A lower bound worked in full for H₂GeSe, (4e, 3o)

The model geometry is planar C2v, with these bond lengths in Å: Ge–Se 2.15; each Ge–H 1.54. Angle: H1–Ge–H2 111°. H is the Coulomb Hamiltonian of 4 electrons in the 3 natural orbitals of a ¹A₁ CASSCF/cc-pVDZ solution, with 32 inner orbitals (16 a₁, 2 a₂, 6 b₁, 8 b₂) kept full.

Orbitals (C2v labels; main atomic weights):
1 (a₁): σ(Ge–Se); Se 4p 42%, Se 4s 34%
2 (b₁): π(Ge–Se); Se 4p 68%, Ge 4p 31%
3 (b₁): π*(Ge–Se); Ge 4p 64%, Se 4p 31%

With E_pq = Σ_σ a†_pσ a_qσ, and leaving out the constant energy of the nuclei and inner orbitals, H = Σ h_pq E_pq + ½ Σ (pq|rs)(E_pq E_rs − δ_qr E_ps). The integrals below, rounded to whole millihartrees (mEh), define this finite model, whose lower bounds say nothing about the continuum. Those not related to them by permutation symmetry are zero.
h₁₁ = −1584, h₂₂ = −1299, h₃₃ = −1042, h₂₃ = −158
(11|11) = 388, (22|22) = 340, (33|33) = 317, (11|22) = 322, (11|33) = 311, (22|33) = 311
(12|12) = 30, (13|13) = 48, (23|23) = 85
(11|23) = 59, (12|13) = 14, (22|23) = 44, (23|33) = 8

Enclose its lowest singlet energy E by a trial state and a certificate short enough to check.

Energy bounds are rounded outwards (lower ones down, upper ones up), and floors on eigenvalues are rounded down. Gaps come from the printed energies.

The determinant Φ with occupations |220⟩ has E₀ = 2h₁₁ + 2h₂₂ + (11|11) + (22|22) + 4(11|22) − 2(12|12) = −3810. These orthogonal functions have its spin:
E₃₂²Φ/2, with coupling to Φ (23|23) = 85, lies −2h₂₂ + 2h₃₃ − (22|22) + (33|33) − 4(11|22) + 4(11|33) + 2(12|12) − 2(13|13) = 411 above it
E₃₁²Φ/2, with coupling to Φ (13|13) = 48, lies −2h₁₁ + 2h₃₃ − (11|11) + (33|33) − 4(11|22) + 4(22|33) + 2(12|12) − 2(23|23) = 859 above it
On Φ and these, H − E₀ has the lower triangle [0; 85, 411; 48, 30, 859]. The coefficients 1, −0.19, −0.05 give E ≤ −3810 − 19.5454/1.0386 ≤ −3828.81. Full CI, which is numerically exact, gives E ≤ −3828.830, so the correlation energy E₀ − E is 18.830 mEh.

On 4 electrons, H is a sum over pairs of K = (h + h′)/3 + v, where h and h′ act on the pair's two electrons and v is their repulsion. A singlet has on average 3 singlet and 3 triplet pairs. Each costs at least K's lowest eigenvalue for its spin (the D condition). The normalized pair 11 has 2×(−1584)/3 + 388 = −668.0, and 12 has (−1584 − 1299)/3 + 322 ± 30. Here are K's blocks, as rounded lower triangles, each with a floor on its eigenvalues that was proved by exact elimination.
Singlet 11, 22, 23, 33: [−668.0; 30.0, −526.0; 19.8, −12.3, −384.3; 48.0, 85.0, −63.2, −377.7] ≥ −680.7
Singlet 12, 13: [−609.0; 20.3, −516.3] ≥ −613.3
Triplet 12, 13: [−669.0; −7.7, −612.3] ≥ −670.1
Triplet 23: at least −554.4
So E ≥ −3×680.7 − 3×670.1 = −4052.4, a gap of 1187% of the correlation energy.

Holes give the Q condition. The full shell has the Fock elements F₁₁ = −1584 + 388 + 2×322 − 30 + 2×311 − 48 = −8, F₂₂ = −1299 + 340 + 2×322 − 30 + 2×311 − 85 = 192, F₃₃ = −1042 + 317 + 2×311 − 48 + 2×311 − 85 = 386 and F₂₃ = −2, and the energy tr(h + F) = −3355. Its 2 holes have −F for h and the same repulsion, and form one singlet pair.
Singlet 11, 22, 23, 33: [404.00; 30.00, −44.00; 19.80, 65.05, −182.00; 48.00, 85.00, 14.14, −455.00] ≥ −473.84
Singlet 12, 13: [168.00; 75.00, −19.00] ≥ −45.37
So E ≥ −3355 − 473.84 = −3828.84, which is exact but for rounding, since any state of one pair is allowed.